# Anderson's bound from overlapping clusters, with boundary terms: 10 electrons in 6 orbitals of ScCl₂⁺ with its Sc–Cl2 and Sc–Cl3 bonds stretched to 3.15 Å

ScCl₂⁺, linear at the metal, with its Sc–Cl2 and Sc–Cl3 bonds stretched from 2.22 to 3.15 Å. It lies along z. We keep 10 electrons in 6 atom-centred combinations of RHF/def2-SVP orbitals, and freeze the other 44. They are 1 = sd(Sc→Cl2), 2 = p(Cl2→Sc), 3 = p(Cl3→Sc), 4 = py(Cl2), 5 = px(Cl3), 6 = py(Cl3). Only the Coulomb integrals (pp|qq) and the larger exchange integrals (pq|pq) are kept, and the mean field of the others is included in h.

H = Σ h_pq E_pq + ½ Σ (pq|rs) (E_pq E_rs − δ_qr E_ps), where E_pq = a†_p↑ a_q↑ + a†_p↓ a_q↓. It is defined by these rounded integrals, in units of 10 millihartree, with h_pq = h_qp and (pq|rs) = (qp|rs) = (rs|pq). Any others are zero.
h11 = −230, h22 = −254, h33 = −320, h44 = −242, h55 = −314, h66 = −314, h12 = −8, h13 = −8, h23 = 3
(11|11) = 38, (11|22) = 21, (11|33) = 21, (11|44) = 18, (11|55) = 18, (11|66) = 18, (22|22) = 50, (22|33) = 11, (22|44) = 44, (22|55) = 10, (22|66) = 10, (33|33) = 50, (33|44) = 10, (33|55) = 44, (33|66) = 44, (44|44) = 51, (44|55) = 9, (44|66) = 9, (55|55) = 51, (55|66) = 46, (66|66) = 51
(24|24) = 3, (35|35) = 3, (36|36) = 3, (56|56) = 3

Proved bounds are rounded outwards, and the gaps between them come from the printed numbers. Means, estimates and other approximate numbers below are rounded one at a time, so a list of them can miss its exact total in the last digit, and one that shows as zero may just be small. The bounds and gains that are used to compare choices come from unrounded coefficients, so a proof with rounded ones can differ from them. Choices that are combined are tuned again together, so their gains do not simply add.

The aim is to bound the lowest energy E of 10 electrons from below. If H is a sum of terms H_c on small clusters, and each has the lowest level e_c, then every H_c − e_c is a sum of squares, and E ≥ Σ e_c. Let z1 = E_11 − 1 be the excess of electrons in orbital 1, S1 its spin, T12 = E_12 + E_21 a hop and P12 = (E_12² + E_21²)/2 a pair hop, and so on.

## A trial state

For an upper bound use a Gutzwiller state ψ. Start from the determinant with these molecular orbitals, given as unnormalized combinations of orbitals 1 to 6:
two electrons in each of (3, 10, −1, 0, 0, 0), (3, −1, 10, 0, 0, 0), (0, 0, 0, 1, 0, 0), (0, 0, 0, 0, 1, 0) and (0, 0, 0, 0, 0, 1)
Expand it in occupations of the original orbitals, and multiply each term by g_p for every doubly occupied p, with g = (0.9, 0.5, 0.5, 1, 1, 1).
Summing exactly over its determinants gives ⟨z⟩ ≈ (−0.19, 0.59, 0.59, 1.00, 1.00, 1.00) and E ≤ −1734.11.

## Making H short-ranged

Choose a few clusters so that every hop and exchange integral lies in one, preferring those whose couplings are strong and share an orbital: A = {1, 2, 3}, B = {1, 2, 4}, C = {1, 3, 5} and D = {3, 5, 6}. We allow at most four clusters of three orbitals, and stop sooner if an extra one would add little in that respect.
In terms of the z, H has the constant −1347, the linear terms −115 z1 − 134.5 z2 − 168 z3 − 128 z4 − 164.5 z5 − 164.5 z6, and the repulsion ½ Σ J_pq z_p z_q, with J_pq = (pp|qq) − ½ (pq|pq) for p ≠ q and J_pp = (pp|pp). An exchange integral also contributes (pq|pq)(P_pq − 2 S_p·S_q). The repulsion reaches beyond the clusters, so split it into a part that fits inside them and a long-ranged part W(z) that is a sum of squares when the charges add up to zero. The more is kept inside, the less is lost with W. Tuned numerically for clusters that share each term equally, and rounded, the part inside is
19 z1² + 13.5 z2² + 12.1 z3² + 1.9 z4² + 9.7 z5² − 2 z6² + 15 z1 z2 + 11.1 z1 z3 + 6.3 z1 z4 + 8.4 z1 z5 + 2.6 z2 z3 + 9.4 z2 z4 + 17 z3 z5 + 4.1 z3 z6 + 7.8 z5 z6
Exact elimination shows that the rest, W, is nonnegative for charges that add up to zero. So W(z − m) ≥ 0 for m = (−0.2, 0.6, 0.6, 1, 1, 1), which is near ⟨z⟩ and has the same sum as z. Dropping that square leaves W(z) − W(z − m), which has at most a constant and terms that are linear in z. Since Σ z = 4, we can also take a tuned chemical potential μ = −25.6 from every linear term and put it in the constant, which matters because the number of electrons in a cluster is not fixed. Then
H ≥ −1649.24 − 40.56 z1 − 38.16 z2 − 49.96 z3 − 13.68 z4 − 42.22 z5 − 12.76 z6 + 19 z1² + 13.5 z2² + 12.1 z3² + 1.9 z4² + 9.7 z5² − 2 z6² + 15 z1 z2 + 11.1 z1 z3 + 6.3 z1 z4 + 8.4 z1 z5 + 2.6 z2 z3 + 9.4 z2 z4 + 17 z3 z5 + 4.1 z3 z6 + 7.8 z5 z6 − 8 T12 − 8 T13 + 3 T23 − 6 S2·S4 + 3 P24 − 6 S3·S5 + 3 P35 − 6 S3·S6 + 3 P36 − 6 S5·S6 + 3 P56

## Equal shares

Divide each term about equally among the clusters that contain it:
HA = −13.5 z1 − 19.1 z2 − 16.7 z3 + 6.3 z1² + 6.8 z2² + 4 z3² + 7.5 z1 z2 − 4 T12 + 5.5 z1 z3 − 4 T13 + 2.6 z2 z3 + 3 T23
HB = −13.5 z1 − 19.06 z2 − 13.68 z4 + 6.3 z1² + 6.7 z2² + 1.9 z4² + 7.5 z1 z2 − 4 T12 + 6.3 z1 z4 + 9.4 z2 z4 − 6 S2·S4 + 3 P24
HC = −13.56 z1 − 16.7 z3 − 21.1 z5 + 6.4 z1² + 4 z3² + 4.8 z5² + 5.6 z1 z3 − 4 T13 + 8.4 z1 z5 + 8.5 z3 z5 − 3 S3·S5 + 1.5 P35
HD = −16.56 z3 − 21.12 z5 − 12.76 z6 + 4.1 z3² + 4.9 z5² − 2 z6² + 8.5 z3 z5 − 3 S3·S5 + 1.5 P35 + 4.1 z3 z6 − 6 S3·S6 + 3 P36 + 7.8 z5 z6 − 6 S5·S6 + 3 P56

| cluster | lowest level, rounded down, with its three best numbers of electrons |
| --- | --- |
| A | −25.78 with 4 (singlet); −25.78 with 5 (doublet); −16.6 with 6 (singlet) |
| B | −8.48 with 3 (doublet); −17.86 with 4 (singlet); −17.85 with 5 (doublet) |
| C | −22.58 with 4 (singlet); −22.62 with 5 (doublet); −13.66 with 6 (singlet) |
| D | −23.09 with 4 (singlet); −23.18 with 5 (doublet); −23.04 with 6 (singlet) |

So E ≥ −1649.24 − 25.78 − 17.86 − 22.62 − 23.18 = −1738.68.

## Where the clusters disagree

The bound can be low because we dropped a square, or because the separate ground states of the clusters fail to fit together into one state of all the electrons. To fit, they must at least agree about the orbitals that they share. We compare seven types of operator on those orbitals: charges, squared charges, products of charges, hops, spin couplings, pair hops and hops times charges, by which we mean (z_p + z_q) T_pq. Here are the means in those ground states, for up to three operators of each type, on which they differ most.

| operator | in each cluster | in ψ |
| --- | --- | --- |
| z1 | 0.26 in A, −0.07 in B, 0.22 in C | −0.19 |
| z2 | 0.85 in A, 0.14 in B | 0.59 |
| z3 | 0.89 in A, 0.78 in C, 0.00 in D | 0.59 |
| z1² | 0.26 in A, 0.39 in B, 0.22 in C | 0.44 |
| z2² | 0.85 in A, 0.39 in B | 0.62 |
| z3² | 0.89 in A, 0.78 in C, 0.00 in D | 0.62 |
| z1 z2 | 0.11 in A, −0.32 in B | −0.31 |
| T12 | 0.67 in A, 1.84 in B | 1.34 |
| S1·S2 | 0.00 in A, −0.45 in B | −0.21 |
| P12 | 0.00 in A, 0.34 in B | 0.13 |
| (z1 + z2) T12 | 0.67 in A, 0.00 in B | 0.34 |
| z1 z3 | 0.15 in A, 0.00 in C | −0.31 |
| T13 | 0.57 in A, 0.83 in C | 1.34 |
| (z1 + z3) T13 | 0.57 in A, 0.83 in C | 0.34 |
| z3 z5 | 0.78 in C, 0.00 in D | 0.59 |

Adding x times an operator to one cluster and taking it from another leaves the sum unchanged. To first order it raises the bound by x times the difference of the means, so it should be added where its mean is larger. But that holds only until another level of a cluster becomes its lowest, which can be almost at once, as tuning μ tends to leave two levels nearly tied. So the means are only a guide. Even operators that aren't in H can be moved.

Here is the bound when some types of operator may be moved in the best way, with μ and the split of the repulsion tuned again each time (computed, not proved). With exactly equal shares it is about −1738.49, and all the types together would give about −1734.20. To find which of them matter, add them one at a time, best first. Stop at four, or once all the rest would gain less than 1 millihartree or 8% of the remaining gap to the upper bound. Besides rounding, two things can make a proof fall short of these bounds: its tuning favours small coefficients, and leaves W a safety margin.

Alone: charges, −1734.40; squared charges, −1737.00; products of charges, −1737.88; hops, −1738.24; spin couplings, −1738.27; pair hops, −1738.38; hops times charges, −1738.01. Take the charges.

Adding next: squared charges, −1734.20; products of charges, −1734.33; hops, −1734.37; spin couplings, −1734.33; pair hops, −1734.38; hops times charges, −1734.37. Take the squared charges.

## A second bound

Tuned again for that choice, and rounded, the part inside is
2.6 z1² + 16.4 z2² + 16.4 z3² + 16.1 z4² + 15 z5² + 15 z6² − 3.9 z1 z2 − 3.9 z1 z3 − 6 z2 z3 + 32.4 z2 z4 + 32.1 z3 z5 + 32.1 z3 z6 + 23.5 z5 z6
Exact elimination shows that the new W is also nonnegative for charges that add up to zero. With the same m, and μ = −34.2,
H ≥ −1585.932 − 3.48 z1 − 54.66 z2 − 87.46 z3 − 48.54 z4 − 70.66 z5 − 70.66 z6 + 2.6 z1² + 16.4 z2² + 16.4 z3² + 16.1 z4² + 15 z5² + 15 z6² − 3.9 z1 z2 − 3.9 z1 z3 − 6 z2 z3 + 32.4 z2 z4 + 32.1 z3 z5 + 32.1 z3 z6 + 23.5 z5 z6 − 8 T12 − 8 T13 + 3 T23 − 6 S2·S4 + 3 P24 − 6 S3·S5 + 3 P35 − 6 S3·S6 + 3 P36 − 6 S5·S6 + 3 P56

Letting the charges and squared charges move, and rounding, gives
HA = −1.6 z1 − 11.1 z2 − 11.7 z3 + 2.1 z1² + 9.2 z2² + 9.2 z3² − 1.9 z1 z2 − 4 T12 − 1.9 z1 z3 − 4 T13 − 6 z2 z3 + 3 T23
HB = −z1 − 43.56 z2 − 48.54 z4 + 0.2 z1² + 7.2 z2² + 16.1 z4² − 2 z1 z2 − 4 T12 + 32.4 z2 z4 − 6 S2·S4 + 3 P24
HC = −0.88 z1 − 27.4 z3 − 24.3 z5 + 0.3 z1² + 7 z3² + 8.2 z5² − 2 z1 z3 − 4 T13 + 16.1 z3 z5 − 3 S3·S5 + 1.5 P35
HD = −48.36 z3 − 46.36 z5 − 70.66 z6 + 0.2 z3² + 6.8 z5² + 15 z6² + 16 z3 z5 − 3 S3·S5 + 1.5 P35 + 32.1 z3 z6 − 6 S3·S6 + 3 P36 + 23.5 z5 z6 − 6 S5·S6 + 3 P56

| cluster | lowest level, rounded down, with its three best numbers of electrons |
| --- | --- |
| A | −14.54 with 4 (singlet); −14.47 with 5 (doublet); −13.7 with 6 (singlet) |
| B | −39.1 with 4 (singlet); −39.16 with 5 (doublet); −39.2 with 6 (singlet) |
| C | −22.93 with 4 (singlet); −22.98 with 5 (doublet); −22.98 with 6 (singlet) |
| D | −71.67 with 4 (singlet); −71.72 with 5 (doublet); −71.78 with 6 (singlet) |

So E ≥ −1585.932 − 14.54 − 39.2 − 22.98 − 71.78 = −1734.432.

The lower bound is at most 0.33 below the upper bound. Evaluating each nonnegative part in ψ shows where that slack lies.

| part | slack |
| --- | --- |
| the dropped square W(z − m) | 0.05 |
| cluster A, above its lowest level | 0.05 |
| cluster B, above its lowest level | 0.12 |
| cluster C, above its lowest level | 0.06 |
| cluster D, above its lowest level | 0.03 |
| rounding of the total and of the rows above | 0.02 |

## Result

So, rounding outwards, −1734.44 ≤ E ≤ −1734.11 is proved for this Hamiltonian. The window is 0.33 wide (about 3.3 millihartree). Diagonalizing in floating point gives E ≈ −1734.20, which isn't part of the proof.

# The same method for three C–Cl σ bonds of chloroform with its Cl1–C, C–Cl3 and C–Cl4 bonds stretched to 2.00 Å

Chloroform (CHCl₃, SMILES ClC(Cl)Cl, with its heavy atoms numbered from the left), with its Cl1–C, C–Cl3 and C–Cl4 bonds stretched from 1.77 to 2.00 Å. We keep 6 electrons in 6 atom-centred combinations of RHF/cc-pVDZ orbitals, and freeze the other 52. They are 1 = sp(C→Cl3), 2 = sp(Cl3→C), 3 = sp(Cl1→C), 4 = sp(C→Cl1), 5 = sp(C→Cl4), 6 = sp(Cl4→C). Only the Coulomb integrals (pp|qq) and the larger exchange integrals (pq|pq) are kept, and the mean field of the others is included in h. Off-diagonal elements of h that are smaller than 30 millihartree are dropped.

H = Σ h_pq E_pq + ½ Σ (pq|rs) (E_pq E_rs − δ_qr E_ps), where E_pq = a†_p↑ a_q↑ + a†_p↓ a_q↓. It is defined by these rounded integrals, in units of 10 millihartree, with h_pq = h_qp and (pq|rs) = (qp|rs) = (rs|pq). Any others are zero.
h11 = −258, h22 = −192, h33 = −192, h44 = −258, h55 = −258, h66 = −192, h12 = −22, h14 = −7, h15 = −7, h34 = −22, h45 = −7, h56 = −22
(11|11) = 72, (11|22) = 37, (11|33) = 28, (11|44) = 58, (11|55) = 58, (11|66) = 28, (22|22) = 60, (22|33) = 19, (22|44) = 28, (22|55) = 28, (22|66) = 19, (33|33) = 60, (33|44) = 37, (33|55) = 28, (33|66) = 19, (44|44) = 72, (44|55) = 58, (44|66) = 28, (55|55) = 72, (55|66) = 37, (66|66) = 60
(14|14) = 5, (15|15) = 5, (45|45) = 5

The aim is to bound the lowest energy E of 6 electrons from below.

## A trial state

For an upper bound use a Gutzwiller state ψ. Start from the determinant with these molecular orbitals, given as unnormalized combinations of orbitals 1 to 6:
two electrons in each of (13, 20, −1, 1, 1, −1), (1, −1, 20, 13, 1, −1) and (1, −1, −1, 1, 13, 20)
Expand it in occupations of the original orbitals, and multiply each term by g_p for every doubly occupied p, with g = (1, 0.55, 0.55, 1, 1, 0.55).
Summing exactly over its determinants gives ⟨z⟩ ≈ (−0.09, 0.09, 0.09, −0.09, −0.09, 0.09) and E ≤ −947.59.

## Making H short-ranged

Choose a few clusters so that every hop and exchange integral lies in one, preferring those whose couplings are strong and share an orbital: A = {1, 2, 4}, B = {1, 3, 4}, C = {1, 4, 5} and D = {1, 5, 6}. We allow at most four clusters of three orbitals, and stop sooner if an extra one would add little in that respect.
In terms of the z, H has the constant −847.5, the linear terms −18 z1 − 31 z2 − 31 z3 − 18 z4 − 18 z5 − 31 z6, and the repulsion ½ Σ J_pq z_p z_q, with J_pq = (pp|qq) − ½ (pq|pq) for p ≠ q and J_pp = (pp|pp). An exchange integral also contributes (pq|pq)(P_pq − 2 S_p·S_q). The repulsion reaches beyond the clusters, so split it into a part that fits inside them and a long-ranged part W(z) that is a sum of squares when the charges add up to zero. Tuned numerically for clusters that share each term equally, and rounded, the part inside is
3.3 z1² + 13.1 z2² + 12.4 z3² + 2.6 z4² + 16.5 z5² + 24.3 z6² − 11.8 z1 z2 − 4.2 z1 z3 + 11.3 z1 z4 + 9.9 z1 z5 − 5 z1 z6 + 0.6 z2 z4 − 8.2 z3 z4 + 7.8 z4 z5 + 16.9 z5 z6
Exact elimination shows that the rest, W, is nonnegative for charges that add up to zero. So W(z − m) ≥ 0 for m = (−0.1, 0.1, 0.1, −0.1, −0.1, 0.1), which is near ⟨z⟩ and has the same sum as z. Dropping that square leaves W(z) − W(z − m), which has at most a constant and terms that are linear in z. Since Σ z = 0, we can also take a tuned chemical potential μ = −27.4 from every linear term and put it in the constant, which matters because the number of electrons in a cluster is not fixed. Then
H ≥ −847.796 + 5.28 z1 − 6.84 z2 − 6.82 z3 + 3.59 z4 + 3.78 z5 − 6.77 z6 + 3.3 z1² + 13.1 z2² + 12.4 z3² + 2.6 z4² + 16.5 z5² + 24.3 z6² − 11.8 z1 z2 − 4.2 z1 z3 + 11.3 z1 z4 + 9.9 z1 z5 − 5 z1 z6 + 0.6 z2 z4 − 8.2 z3 z4 + 7.8 z4 z5 + 16.9 z5 z6 − 22 T12 − 7 T14 − 10 S1·S4 + 5 P14 − 7 T15 − 10 S1·S5 + 5 P15 − 22 T34 − 7 T45 − 10 S4·S5 + 5 P45 − 22 T56

## Equal shares

Divide each term about equally among the clusters that contain it:
HA = 1.3 z1 − 6.84 z2 + 1.2 z4 + 0.8 z1² + 13.1 z2² + 0.9 z4² − 11.8 z1 z2 − 22 T12 + 3.8 z1 z4 − 2.3 T14 − 3.3 S1·S4 + 1.7 P14 + 0.6 z2 z4
HB = 1.3 z1 − 6.82 z3 + 1.2 z4 + 0.8 z1² + 12.4 z3² + 0.9 z4² − 4.2 z1 z3 + 3.8 z1 z4 − 2.3 T14 − 3.3 S1·S4 + 1.7 P14 − 8.2 z3 z4 − 22 T34
HC = 1.3 z1 + 1.19 z4 + 1.9 z5 + 0.8 z1² + 0.8 z4² + 8.3 z5² + 3.7 z1 z4 − 2.4 T14 − 3.4 S1·S4 + 1.6 P14 + 5 z1 z5 − 3.5 T15 − 5 S1·S5 + 2.5 P15 + 7.8 z4 z5 − 7 T45 − 10 S4·S5 + 5 P45
HD = 1.38 z1 + 1.88 z5 − 6.77 z6 + 0.9 z1² + 8.2 z5² + 24.3 z6² + 4.9 z1 z5 − 3.5 T15 − 5 S1·S5 + 2.5 P15 − 5 z1 z6 + 16.9 z5 z6 − 22 T56

| cluster | lowest level, rounded down, with its three best numbers of electrons |
| --- | --- |
| A | −33.7 with 2 (singlet); −33.74 with 3 (doublet); −32.09 with 4 (singlet) |
| B | −35.3 with 2 (singlet); −35.28 with 3 (doublet); −34.57 with 4 (singlet) |
| C | −11.38 with 2 (singlet); −11.33 with 3 (doublet); −6.76 with 4 (singlet) |
| D | −37.77 with 2 (singlet); −37.9 with 3 (doublet); −37.81 with 4 (singlet) |

So E ≥ −847.796 − 33.74 − 35.3 − 11.38 − 37.9 = −966.116.

## Where the clusters disagree

The bound can be low because we dropped a square, or because the separate ground states of the clusters fail to fit together into one state of all the electrons. Here are the means in those ground states, for up to three operators of each type, on which they differ most.

| operator | in each cluster | in ψ |
| --- | --- | --- |
| z1 | −0.09 in A, −0.99 in B, −0.69 in C, 0.00 in D | −0.09 |
| z4 | −0.01 in A, 0.00 in B, −0.39 in C | −0.09 |
| z5 | 0.07 in C, −0.13 in D | −0.09 |
| z1² | 0.37 in A, 0.99 in B, 0.70 in C, 0.01 in D | 0.37 |
| z4² | 0.02 in A, 0.38 in B, 0.58 in C | 0.37 |
| z5² | 0.48 in C, 0.43 in D | 0.37 |
| z1 z4 | −0.01 in A, 0.00 in B, 0.17 in C | 0.00 |
| T14 | 0.27 in A, 0.21 in B, 0.85 in C | 0.25 |
| S1·S4 | 0.01 in A, 0.00 in B, −0.08 in C | −0.01 |
| P14 | 0.01 in A, −0.01 in B, 0.05 in C | 0.01 |
| (z1 + z4) T14 | −0.05 in A, −0.14 in B, −0.51 in C | −0.03 |
| z1 z5 | −0.19 in C, −0.01 in D | 0.00 |
| T15 | 1.12 in C, 0.20 in D | 0.25 |
| S1·S5 | −0.15 in C, 0.02 in D | −0.01 |
| P15 | 0.08 in C, 0.01 in D | 0.01 |
| (z1 + z5) T15 | −0.36 in C, −0.03 in D | −0.03 |

Here is the bound when some types of operator may be moved in the best way, with μ and the split of the repulsion tuned again each time (computed, not proved). With exactly equal shares it is about −965.91, and all the types together would give about −961.39.

Alone: charges, −964.90; squared charges, −964.25; products of charges, −965.47; hops, −963.56; spin couplings, −964.60; pair hops, −965.82; hops times charges, −965.17. Take the hops.

Adding next: charges, −963.07; squared charges, −962.86; products of charges, −963.13; spin couplings, −963.54; pair hops, −963.31; hops times charges, −963.36. Take the squared charges.

Adding next: charges, −961.95; products of charges, −962.60; spin couplings, −962.84; pair hops, −962.72; hops times charges, −962.65. Take the charges.

## A second bound

Tuned again for that choice, and rounded, the part inside is
7.9 z1² + 20.5 z2² + 20.5 z3² + 17.5 z4² + 17.5 z5² + 20.5 z6² − 0.5 z1 z2 − 9.5 z1 z3 + 9 z1 z4 + 9 z1 z5 − 9.5 z1 z6 + 9 z3 z4 + 18.5 z4 z5 + 9 z5 z6
Exact elimination shows that the new W is also nonnegative for charges that add up to zero. With the same m, and μ = −29.7,
H ≥ −847.501 + 8.03 z1 − 4.95 z2 − 4.95 z3 + 8.05 z4 + 8.05 z5 − 4.95 z6 + 7.9 z1² + 20.5 z2² + 20.5 z3² + 17.5 z4² + 17.5 z5² + 20.5 z6² − 0.5 z1 z2 − 9.5 z1 z3 + 9 z1 z4 + 9 z1 z5 − 9.5 z1 z6 + 9 z3 z4 + 18.5 z4 z5 + 9 z5 z6 − 22 T12 − 7 T14 − 10 S1·S4 + 5 P14 − 7 T15 − 10 S1·S5 + 5 P15 − 22 T34 − 7 T45 − 10 S4·S5 + 5 P45 − 22 T56

Letting the hops, squared charges and charges move, and rounding, gives
HA = 5 z1 − 4.95 z2 + 0.4 z4 + 4.4 z1² + 20.5 z2² − 0.5 z1 z2 − 22 T12 + 3 z1 z4 − 3.4 T14 − 3.3 S1·S4 + 1.7 P14
HB = 1.3 z1 − 4.95 z3 + 1.3 z4 + 1.3 z1² + 20.5 z3² + 5.1 z4² − 9.5 z1 z3 + 3 z1 z4 − 4.2 T14 − 3.3 S1·S4 + 1.7 P14 + 9 z3 z4 − 22 T34
HC = 0.3 z1 + 6.35 z4 + 7 z5 + 0.3 z1² + 12.4 z4² + 13.1 z5² + 3 z1 z4 + 0.6 T14 − 3.4 S1·S4 + 1.6 P14 + 4.5 z1 z5 − 0.9 T15 − 5 S1·S5 + 2.5 P15 + 18.5 z4 z5 − 7 T45 − 10 S4·S5 + 5 P45
HD = 1.43 z1 + 1.05 z5 − 4.95 z6 + 1.9 z1² + 4.4 z5² + 20.5 z6² + 4.5 z1 z5 − 6.1 T15 − 5 S1·S5 + 2.5 P15 − 9.5 z1 z6 + 9 z5 z6 − 22 T56

| cluster | lowest level, rounded down, with its three best numbers of electrons |
| --- | --- |
| A | −34.29 with 2 (singlet); −34.24 with 3 (doublet); −34.27 with 4 (singlet) |
| B | −37.45 with 2 (singlet); −37.37 with 3 (doublet); −37.38 with 4 (singlet) |
| C | −4.64 with 2 (singlet); −4.62 with 3 (doublet); −4.31 with 4 (singlet) |
| D | −38.19 with 2 (singlet); −38.26 with 3 (doublet); −38.23 with 4 (singlet) |

So E ≥ −847.501 − 34.29 − 37.45 − 4.64 − 38.26 = −962.141.

The lower bound is at most 14.56 below the upper bound.

| part | slack |
| --- | --- |
| the dropped square W(z − m) | 0.04 |
| cluster A, above its lowest level | 0.47 |
| cluster B, above its lowest level | 1.19 |
| cluster C, above its lowest level | 11.33 |
| cluster D, above its lowest level | 1.52 |
| rounding of the total and of the rows above | 0.01 |

## Result

So, rounding outwards, −962.15 ≤ E ≤ −947.59 is proved for this Hamiltonian. The window is 14.56 wide (about 146 millihartree). Diagonalizing in floating point gives E ≈ −948.82, which isn't part of the proof.

# The same method for 6 electrons in 6 orbitals of chloroform with its Cl1–C, C–Cl3 and C–Cl4 bonds stretched to 3.25 Å

Chloroform (CHCl₃, SMILES ClC(Cl)Cl, with its heavy atoms numbered from the left), with its Cl1–C, C–Cl3 and C–Cl4 bonds stretched from 1.77 to 3.25 Å. We keep 6 electrons in 6 atom-centred combinations of RHF/cc-pVDZ orbitals, and freeze the other 52. They are 1 = sp(C), 2 = p(Cl1), 3 = p(Cl3), 4 = p(Cl4), 5 = p(C), 6 = pz(C). Only the Coulomb integrals (pp|qq) and the larger exchange integrals (pq|pq) are kept, and the mean field of the others is included in h. Off-diagonal elements of h that are smaller than 30 millihartree are dropped.

H = Σ h_pq E_pq + ½ Σ (pq|rs) (E_pq E_rs − δ_qr E_ps), where E_pq = a†_p↑ a_q↑ + a†_p↓ a_q↓. It is defined by these rounded integrals, in units of 10 millihartree, with h_pq = h_qp and (pq|rs) = (qp|rs) = (rs|pq). Any others are zero.
h11 = −225, h22 = −131, h33 = −131, h44 = −131, h55 = −194, h66 = −194, h12 = −3, h13 = 3, h14 = −3, h26 = 3, h35 = 3, h46 = −3
(11|11) = 67, (11|22) = 18, (11|33) = 18, (11|44) = 18, (11|55) = 56, (11|66) = 56, (22|22) = 51, (22|33) = 10, (22|44) = 10, (22|55) = 17, (22|66) = 18, (33|33) = 51, (33|44) = 10, (33|55) = 18, (33|66) = 17, (44|44) = 51, (44|55) = 17, (44|66) = 18, (55|55) = 60, (55|66) = 54, (66|66) = 60
(15|15) = 10, (16|16) = 10, (56|56) = 3

The aim is to bound the lowest energy E of 6 electrons from below.

## A trial state

For an upper bound use a Gutzwiller state ψ. Start from the determinant with these molecular orbitals, given as unnormalized combinations of orbitals 1 to 6:
two electrons in each of (35, 50, −49, 50, 0, 0), (1, 50, 37, −13, −6, −4) and (1, −13, 37, 50, −6, 4)
Expand it in occupations of the original orbitals, and multiply each term by g_p for every doubly occupied p, with g = (1, 0.05, 0.05, 0.05, 0.5, 1).
Summing exactly over its determinants gives ⟨z⟩ ≈ (0.77, 0.03, 0.03, 0.03, −0.27, −0.59) and E ≤ −680.96.

## Making H short-ranged

Choose a few clusters so that every hop and exchange integral lies in one, preferring those whose couplings are strong and share an orbital: A = {1, 2, 6}, B = {1, 3, 5}, C = {1, 4, 6} and D = {1, 5, 6}. We allow at most four clusters of three orbitals, and stop sooner if an extra one would add little in that respect.
In terms of the z, H has the constant −662.5, the linear terms −35.5 z1 − 32.5 z2 − 32.5 z3 − 32.5 z4 − 8.5 z5 − 7.5 z6, and the repulsion ½ Σ J_pq z_p z_q, with J_pq = (pp|qq) − ½ (pq|pq) for p ≠ q and J_pp = (pp|pp). An exchange integral also contributes (pq|pq)(P_pq − 2 S_p·S_q). The repulsion reaches beyond the clusters, so split it into a part that fits inside them and a long-ranged part W(z) that is a sum of squares when the charges add up to zero. Tuned numerically for clusters that share each term equally, and rounded, the part inside is
2.7 z1² + 20.5 z2² + 20.2 z3² + 20.5 z4² + 6 z5² + 3.5 z6² − 10.5 z1 z2 − 7.9 z1 z3 − 10.5 z1 z4 − 3.1 z1 z5 − 5.7 z1 z6 − 2.1 z2 z6 + 4.2 z3 z5 − 2.1 z4 z6 + 2.1 z5 z6
Exact elimination shows that the rest, W, is nonnegative for charges that add up to zero. So W(z − m) ≥ 0 for m = (0.8, 0, 0.1, 0, −0.3, −0.6), which is near ⟨z⟩ and has the same sum as z. Dropping that square leaves W(z) − W(z − m), which has at most a constant and terms that are linear in z. Since Σ z = 0, we can also take a tuned chemical potential μ = −20.3 from every linear term and put it in the constant, which matters because the number of electrons in a cluster is not fixed. Then
H ≥ −663.475 − 13.58 z1 − 5.56 z2 − 4.76 z3 − 5.56 z4 + 11.82 z5 + 12.94 z6 + 2.7 z1² + 20.5 z2² + 20.2 z3² + 20.5 z4² + 6 z5² + 3.5 z6² − 10.5 z1 z2 − 7.9 z1 z3 − 10.5 z1 z4 − 3.1 z1 z5 − 5.7 z1 z6 − 2.1 z2 z6 + 4.2 z3 z5 − 2.1 z4 z6 + 2.1 z5 z6 − 3 T12 + 3 T13 − 3 T14 − 20 S1·S5 + 10 P15 − 20 S1·S6 + 10 P16 + 3 T26 + 3 T35 − 3 T46 − 6 S5·S6 + 3 P56

## Equal shares

Divide each term about equally among the clusters that contain it:
HA = −3.4 z1 − 5.56 z2 + 4.3 z6 + 0.7 z1² + 20.5 z2² + 1.2 z6² − 10.5 z1 z2 − 3 T12 − 1.9 z1 z6 − 6.7 S1·S6 + 3.3 P16 − 2.1 z2 z6 + 3 T26
HB = −3.4 z1 − 4.76 z3 + 5.9 z5 + 0.7 z1² + 20.2 z3² + 3 z5² − 7.9 z1 z3 + 3 T13 − 1.6 z1 z5 − 10 S1·S5 + 5 P15 + 4.2 z3 z5 + 3 T35
HC = −3.4 z1 − 5.56 z4 + 4.3 z6 + 0.7 z1² + 20.5 z4² + 1.2 z6² − 10.5 z1 z4 − 3 T14 − 1.9 z1 z6 − 6.7 S1·S6 + 3.3 P16 − 2.1 z4 z6 − 3 T46
HD = −3.38 z1 + 5.92 z5 + 4.34 z6 + 0.6 z1² + 3 z5² + 1.1 z6² − 1.5 z1 z5 − 10 S1·S5 + 5 P15 − 1.9 z1 z6 − 6.6 S1·S6 + 3.4 P16 + 2.1 z5 z6 − 6 S5·S6 + 3 P56

| cluster | lowest level, rounded down, with its three best numbers of electrons |
| --- | --- |
| A | −4.54 with 2 (singlet); −5.67 with 3 (doublet); −5.71 with 4 (singlet) |
| B | −4.54 with 2 (singlet); −6.71 with 3 (doublet); −6.72 with 4 (singlet) |
| C | −4.54 with 2 (singlet); −5.67 with 3 (doublet); −5.71 with 4 (singlet) |
| D | −5.87 with 2 (singlet); −5.65 with 3 (quartet); −4.7 with 4 (singlet) |

So E ≥ −663.475 − 5.71 − 6.72 − 5.71 − 5.87 = −687.485.

## Where the clusters disagree

The bound can be low because we dropped a square, or because the separate ground states of the clusters fail to fit together into one state of all the electrons. Here are the means in those ground states, for up to three operators of each type, on which they differ most.

| operator | in each cluster | in ψ |
| --- | --- | --- |
| z1 | 0.98 in A, 0.99 in B, 0.98 in C, 0.72 in D | 0.77 |
| z5 | −0.35 in B, −0.81 in D | −0.27 |
| z6 | −0.20 in A, −0.20 in C, −0.91 in D | −0.59 |
| z5² | 0.37 in B, 1.00 in D | 0.29 |
| z6² | 0.22 in A, 0.22 in C, 1.00 in D | 0.61 |
| z1 z5 | −0.36 in B, −0.91 in D | −0.26 |
| T15 | −0.16 in B, 0.00 in D | 0.00 |
| P15 | −0.07 in B, −0.57 in D | −0.02 |
| (z1 + z5) T15 | −0.04 in B, 0.00 in D | −0.11 |
| z1 z6 | −0.20 in A, −0.20 in C, −0.81 in D | −0.56 |
| T16 | 0.22 in A, −0.22 in C, 0.00 in D | 0.00 |
| P16 | −0.03 in A, −0.03 in C, −0.39 in D | −0.05 |
| (z1 + z6) T16 | 0.09 in A, −0.09 in C, 0.00 in D | 0.00 |

Here is the bound when some types of operator may be moved in the best way, with μ and the split of the repulsion tuned again each time (computed, not proved). With exactly equal shares it is about −687.29, and all the types together would give about −684.32.

Alone: charges, −686.61; squared charges, −686.80; products of charges, −686.44; hops, −687.27; spin couplings, −686.94; pair hops, −686.90; hops times charges, −687.24. Take the products of charges.

Adding next: charges, −686.00; squared charges, −685.33; hops, −686.41; spin couplings, −686.20; pair hops, −686.43; hops times charges, −686.40. Take the squared charges.

Adding next: charges, −684.44; hops, −685.32; spin couplings, −685.27; pair hops, −685.33; hops times charges, −685.33. Take the charges.

## A second bound

Tuned again for that choice, and rounded, the part inside is
13.1 z1² + 20.5 z2² + 20.5 z3² + 20.5 z4² + 18 z5² + 18 z6² − 7.4 z1 z2 − 7.4 z1 z3 − 7.4 z1 z4 + 18.6 z1 z5 + 18.6 z1 z6 + z2 z6 + z3 z5 + z4 z6 + 28.5 z5 z6
Exact elimination shows that the new W is also nonnegative for charges that add up to zero. With the same m, and μ = −28.3,
H ≥ −662.5 − 1.18 z1 + 1.82 z2 + 1.82 z3 + 1.82 z4 + 25.82 z5 + 26.82 z6 + 13.1 z1² + 20.5 z2² + 20.5 z3² + 20.5 z4² + 18 z5² + 18 z6² − 7.4 z1 z2 − 7.4 z1 z3 − 7.4 z1 z4 + 18.6 z1 z5 + 18.6 z1 z6 + z2 z6 + z3 z5 + z4 z6 + 28.5 z5 z6 − 3 T12 + 3 T13 − 3 T14 − 20 S1·S5 + 10 P15 − 20 S1·S6 + 10 P16 + 3 T26 + 3 T35 − 3 T46 − 6 S5·S6 + 3 P56

Letting the products of charges, squared charges and charges move, and rounding, gives
HA = −2.2 z1 + 1.82 z2 + 5.4 z6 − 0.9 z1² + 20.5 z2² + 2.6 z6² − 7.4 z1 z2 − 3 T12 − 2.8 z1 z6 − 6.7 S1·S6 + 3.3 P16 + z2 z6 + 3 T26
HB = −3.5 z1 + 1.82 z3 + 8.4 z5 − 0.5 z1² + 20.5 z3² + 4.6 z5² − 7.4 z1 z3 + 3 T13 − 4.2 z1 z5 − 10 S1·S5 + 5 P15 + z3 z5 + 3 T35
HC = −2.2 z1 + 1.82 z4 + 5.4 z6 − 0.9 z1² + 20.5 z4² + 2.6 z6² − 7.4 z1 z4 − 3 T14 − 2.8 z1 z6 − 6.7 S1·S6 + 3.3 P16 + z4 z6 − 3 T46
HD = 6.72 z1 + 17.42 z5 + 16.02 z6 + 15.4 z1² + 13.4 z5² + 12.8 z6² + 22.8 z1 z5 − 10 S1·S5 + 5 P15 + 24.2 z1 z6 − 6.6 S1·S6 + 3.4 P16 + 28.5 z5 z6 − 6 S5·S6 + 3 P56

| cluster | lowest level, rounded down, with its three best numbers of electrons |
| --- | --- |
| A | −5.22 with 1 (doublet); −5.1 with 3 (doublet); −5.13 with 4 (singlet) |
| B | −5.87 with 1 (doublet); −5.89 with 3 (doublet); −5.92 with 4 (singlet) |
| C | −5.22 with 1 (doublet); −5.1 with 3 (doublet); −5.13 with 4 (singlet) |
| D | −5.93 with 2 (singlet); −5.91 with 3 (doublet); 16.77 with 4 (singlet) |

So E ≥ −662.5 − 5.22 − 5.92 − 5.22 − 5.93 = −684.79.

The lower bound is at most 3.83 below the upper bound.

| part | slack |
| --- | --- |
| the dropped square W(z − m) | 0.00 |
| cluster A, above its lowest level | 0.80 |
| cluster B, above its lowest level | 0.59 |
| cluster C, above its lowest level | 0.80 |
| cluster D, above its lowest level | 1.63 |
| rounding of the total and of the rows above | 0.01 |

## Result

So −684.79 ≤ E ≤ −680.96 is proved for this Hamiltonian. The window is 3.83 wide (about 38 millihartree). Diagonalizing in floating point gives E ≈ −682.65, which isn't part of the proof.